Blume–Capel model on the lattice of A15 chains, with J₁, J₂, J₃ and D

The infinite lattice of A15 chains has sites (0,2,−1), (2,−1,0), (2,1,0), (0,2,1), (−1,0,2), (1,0,2), repeated with periods (4,0,0), (0,4,0) and (0,0,4), with metric R² = x² + y² + z². Each site has a spin S = 0 or ±1, and H = Σ J SᵢSⱼ + Σ D Sᵢ², counting each pair once, with couplings labelled by symmetry class.

class | R² | example | pairs per site
1 | 4 | (2,−1,0) to (2,1,0) | 1
2 | 6 | (2,1,0) to (0,2,1) | 4
3 | 14 | (−2,1,0) to (1,0,2) | 8

Bound the ground-state energy per site, E₀, for (J₁, J₂, J₃, D) = (5, 3, −1, −1), (−5, 2, −1, −1) and (4, 1, 1, −1).

With spatial averages Q = ⟨S²⟩ and C = ⟨SᵢSⱼ⟩, the energy per site is E = J₁C₁ + 4J₂C₂ + 8J₃C₃ + DQ. An inequality that holds in every state of a small cluster can be averaged over all the cluster's symmetry images. That makes it a linear constraint on these moments in any configuration, periodic or not. Below, a, b, c, … are the values on a cluster's sites, in order, and brackets give the classes of their pairs. Each step adds a constraint that the last optimum violates, and minimizes E again. The steps were picked from a wider search, with the final certificate known.

For (5, 3, −1, −1), E = −Q + 5C₁ + 12C₂ − 8C₃. Term by term, E ≥ −26 at the moments (Q, C₁, C₂, C₃) = (1, −1, −1, 1).
On the triangle a (2,−1,0), b (2,1,0), c (−1,0,2) [ab in class 1; ac, bc in 3], the integer N = a+b−2c has ⟨N⟩ = 0 and ⟨N²⟩ = 6Q + 2C₁ − 8C₃, so N(N−1) ≥ 0 gives L₁ = 3Q + C₁ − 4C₃ ≥ 0. It was −2 at the last optimum; now linear programming gives E ≥ −22 at (1, −1, −1, 1/2).
On the equilateral triangle a (2,1,0), b (0,2,1), c (1,0,2) [all pairs in class 2], ab + ac + bc ≥ −1 in all 3³ states, so L₂ = 1 + 3C₂ ≥ 0. It was −2; now E ≥ −14 at (1, −1, −1/3, 1/2).
On the sites of L₁, ab − ac − bc ≥ −1 in all 3³ states, so L₃ = 1 + C₁ − 2C₃ ≥ 0. It was −1; now E ≥ −10 at (1, −1, −1/3, 0).
On (2,−1,0), (2,1,0), (1,0,2) [ab in 1; ac, bc in 2], ab + ac + bc ≥ −1 in all 3³ states, so L₄ = 1 + C₁ + 2C₂ ≥ 0. It was −2/3; now E ≥ −28/3 at (1, −1/3, −1/3, 1/3).
The certificate is E + 28/3 = (10/3)L₂ + 4L₃ + L₄ + (1 − Q), in which no term is negative. From above, a search of periodic cells suggests S = −1 where 2x + y + z ≡ 0, 5, 7 mod 8; otherwise S = +1 (12-site cell). Per cell SᵢSⱼ sums to −4 over 12, −16 over 48 and 32 over 96 pairs, which matches the optimum, so E₀ = −28/3.
Relative to the ordering energy (a uniformly random configuration’s energy minus this one’s), −2/3 + 28/3 = 26/3, the gap went 192%, 146%, 54%, 7.7%, 0, and dropping one constraint reopens it to 77% (L₂), 31% (L₃) or 7.7% (L₄). For general couplings the multipliers are (4J₂ − 2J₁ − 8J₃)/3 on L₂, −4J₃ on L₃, J₁ + 4J₃ on L₄ and −D on (1 − Q). Varying D alone, the proof holds for D ≤ 0.

For (−5, 2, −1, −1), E = −Q − 5C₁ + 8C₂ − 8C₃. With L₁ to L₄, E ≥ −50/3 at (1, 1, −1/3, 1).
On (2,−1,0), (2,1,0), (0,2,1) [ab in 1; bc in 2; ac in 3], (b+c−2a)(b+c−2a−1) ≥ 0 gives L₅ = 3Q − 2C₁ + C₂ − 2C₃ ≥ 0. It was −4/3; now E ≥ −38/3 at (1, 5/9, −1/3, 7/9).
On (−2,−1,0), (0,2,1), (1,0,2) [bc in 2; ab, ac in 3], (b+c−2a)(b+c−2a−1) ≥ 0 gives L₆ = 3Q + C₂ − 4C₃ ≥ 0. It was −4/9; now E ≥ −37/3 at (1, 2/3, −1/3, 2/3).
On the sites of L₅, −ab − ac + bc ≥ −1 in all 3³ states, so L₇ = 1 − C₁ + C₂ − C₃ ≥ 0. It was −2/3; now E ≥ −26/3 at (1, 1/9, −1/3, 5/9).
On the sites of L₆, −ab − ac + bc ≥ −1 in all 3³ states, so L₈ = 1 + C₂ − 2C₃ ≥ 0. It was −4/9; now E ≥ −8 at (1, 1/3, −1/3, 1/3).
The certificate is E + 8 = (1/2)L₂ + 5L₇ + (3/2)L₈ + (1 − Q). Take S = −1 where 3y + z ≡ 1, 3, 6 mod 8; otherwise S = +1 (12-site cell). Per cell SᵢSⱼ sums to 4 over 12, −16 over 48 and 32 over 96 pairs, which matches the optimum, so E₀ = −8.
Relative to the ordering energy, −2/3 + 8 = 22/3, the gap went 118%, 64%, 59%, 9.1%, 0, and dropping one constraint reopens it to 5.5% (L₂), 45% (L₇) or 9.1% (L₈). As C₃ = 1/3 + (1/6)L₂ − (1/2)L₈, any configuration within ε of E₀ has 1/3 − (1/3)ε ≤ C₃ ≤ 1/3 + (1/3)ε.

For (4, 1, 1, −1), E = −Q + 4C₁ + 4C₂ + 8C₃. With L₁ to L₈, E ≥ −13 at (1, −1, 0, −1).
On the sites of L₁, ab + ac + bc ≥ −1 in all 3³ states, so L₉ = 1 + C₁ + 2C₃ ≥ 0. It was −2; now E ≥ −19/3 at (1, −1/3, −1/3, −1/3).
On a (0,2,−1), b (2,−1,0), c (2,1,0), d (0,2,1), e (−1,0,2), add these lines, whose means follow the arrows:
  ad + bc → 2C₁
  ac + cd + de → 3C₂
  ab + ae + bd + be + ce → 5C₃
Over 3⁵ states the least sum is −2, so L₁₀ = 2 + 2C₁ + 3C₂ + 5C₃ ≥ 0. It was −4/3; now E ≥ −5 at (1, −1, 0, 0).
The certificate is E + 5 = (2/3)L₉ + (4/3)L₁₀ + (1 − Q) + (2/3)(1 + C₁). Take S = −1 where x − y − z ≡ 3 mod 4; otherwise S = +1 (6-site cell). Per cell SᵢSⱼ sums to −6 over 6, 0 over 24 and 0 over 48 pairs, which matches the optimum, so E₀ = −5.
Relative to the ordering energy, −2/3 + 5 = 13/3, the gap went 185%, 31%, 0, and dropping one constraint reopens it to 18% (L₉) or 31% (L₁₀). For general couplings the multipliers are (12J₃ − 10J₂)/3 on L₉, 4J₂/3 on L₁₀, −D on (1 − Q) and (3J₁ + 2J₂ − 12J₃)/3 on (1 + C₁). Varying J₂ alone, the proof holds for 0 ≤ J₂ ≤ 6/5. Below 0 the structure is beaten by S = −1 at (1,0,−2), (0,2,−1), (2,1,0), (2,3,0), (0,2,1), (1,0,2); otherwise S = +1, with periods (4,0,0), (0,4,4), (0,4,−4) (12-site cell), with moments (1, −1/3, 1/3, −1/3).

The searches whose results were kept took 0.1 s, with candidate clusters and inequalities already listed.